Glauber dynamics of the Ising model with mixed couplings on the three-leg tube

Every site of the three-leg tube (each site has 2 leg bonds and 2 rung bonds) has a spin + or −. A configuration's weight has a factor 3/5 per leg bond with equal spins and 6/5 per rung bond with equal spins. At rate 1 each site is redrawn given the rest. Bound the generator's least nonzero decay rate Δ, for all large periodic systems whose length is a multiple of 6 cells.

All bounds and ranges are rounded outwards (lower limits down, upper ones up). The percentage width comes from the printed bounds.

Dobrushin's bound. A one-site difference between two coupled copies heals at rate 1. It spreads to a neighbour no faster than its influence, the total variation by which it changes that neighbour's law. So Δ ≥ 1 − Σ influence. Throughout, outside neighbours are treated as independent, even if shared or adjacent, which only adds cases. A site's law, as one neighbour (the partner) changes, with one row for each value of its odds:
other neighbours | odds +:− without the partner | P(+) if the partner is +, − | influence (decimals rounded up)
leg bond:
leg +, rung ++ | 108:125 | 324/949, 36/61 | 0.2488
leg +, rung +− | 3:5 | 9/34, 1/2 | 4/17
leg +, rung −− | 5:12 | 1/5, 25/61 | 64/305
leg −, rung ++ | 12:5 | 36/61, 4/5 | 64/305
leg −, rung +− | 5:3 | 1/2, 25/34 | 4/17
leg −, rung −− | 125:108 | 25/61, 625/949 | 0.2488
rung bond:
leg ++, rung + | 54:125 | 324/949, 9/34 | 0.0768
leg ++, rung − | 3:10 | 9/34, 1/5 | 11/170
leg +−, rung + | 6:5 | 36/61, 1/2 | 11/122
leg +−, rung − | 5:6 | 1/2, 25/61 | 11/122
leg −−, rung + | 10:3 | 4/5, 25/34 | 11/170
leg −−, rung − | 125:54 | 25/34, 625/949 | 0.0768
With the largest influences rounded up, 1 − (2·0.2488 + 2·11/122) gives Δ ≥ 0.322.

Pairs. Minus the generator is a sum H of projectors hₓ = 1 − (conditional average over site x), which commute unless adjacent, so H² ≥ H + Σ{h,h′} over bonds. Also {h,h′} ≥ −c(h + h′), with c the two sites' maximal correlation given the rest. The largest distinct values:
bond | their odds without each other | joint weights | c²
leg | 108:125, 108:125 | [[11664,22500], [22500,15625]] | 0.0619
rung | 6:5, 6:5 | [[36,25], [25,25]] | 275²/(61·50·61·50) = 121/14884
So the largest c on each bond equals the largest influence, and this gains nothing on Dobrushin.

The coefficient of h may depend on the other sites, which h leaves alone. An exact check shows {h,h′} + ah + a′h′ ≥ 0 with these a, listed by the site's odds without its partner, for partner +, −:
leg bond: 108:125 → 0.25, 0.26; 125:108 → 0.26, 0.25; 3:5 → 0.25, 0.23; 5:12 → 0.26, 0.2; 12:5 → 0.2, 0.26; 5:3 → 0.23, 0.25
rung bond: 54:125 → 0.08, 0.08; 125:54 → 0.08, 0.08; 3:10 → 0.07, 0.07; 6:5 → 0.1, 0.09; 5:6 → 0.09, 0.1; 10:3 → 0.07, 0.07
Over its bonds, a site's a add up, for example, to 2·0.25 + 2·0.08 = 0.66 amid leg ++, rung ++; 2·0.25 + 0.08 + 0.07 = 0.65 amid leg ++, rung +−; 0.26 + 0.2 + 2·0.1 = 0.66 amid leg +−, rung ++; 0.23 + 0.23 + 0.09 + 0.09 = 0.64 amid leg +−, rung +−; 0.26 + 0.2 + 2·0.1 = 0.66 amid leg +−, rung −−; 2·0.25 + 0.08 + 0.07 = 0.65 amid leg −−, rung +−; 2·0.25 + 2·0.08 = 0.66 amid leg −−, rung −−. The largest possible sum is 0.66, so Δ ≥ 0.34.

Clusters. A semidefinite program shares the products in H² among the bonds and the connected sets of k sites, so that each set's Σb{h,h′} + Σah is ≥ 0 for every boundary. Then Δ ≥ 1 − Σa, summed over the sets that contain a site.
k | shapes | boundary cases | Δ ≥ (each a constant) | Δ ≥ (each a depends on the neighbours) | unknowns in the latter | seconds
2 | 2 | 42 | 0.322 | 0.363 | 24 | 0.03
3 | 3 | 259 | 0.341 | 0.3700 | 100 | 0.3
4 | 7 | 1645 | 0.359 | 0.3729 | 273 | 16
Without the positive products of non-neighbours, k = 4 gives 0.3724.

Upper bound. Δ ≤ ⟨H²⟩/⟨H⟩ for any test function. Take Σεₓuₓ, with u = 1, −1 on +, − and ε changing sign across leg bonds only. With dₓ = hₓuₓ, the ratio is 1 + 2Σ_bonds Re(ε*ε′)⟨dd′⟩/Σ_sites |ε|²⟨d²⟩. Each average lies between its extremes over all boundary conditions of a surrounding patch:
patch | ⟨d²⟩ | ⟨dd′⟩ leg | ⟨dd′⟩ rung | Δ ≤
8 sites (0.02 s) | 0.841 to 0.879 | 0.192 to 0.205 | −0.071 to −0.0655 | 0.415
10 sites (0.02 s) | 0.854 to 0.87 | 0.195 to 0.203 | −0.0699 to −0.067 | 0.398
14 sites (0.04 s) | 0.861 to 0.865 | 0.1987 to 0.1998 | −0.0689 to −0.0683 | 0.3827
20 sites (0.7 s) | 0.8633 to 0.8637 | 0.19935 to 0.19944 | −0.06872 to −0.06866 | 0.3794
Per cell, the last is 1 + (−6·0.19935 − 6·0.06866)/(3·0.8637). So 0.3729 ≤ Δ ≤ 0.3794, a width of 1.7% of the upper bound.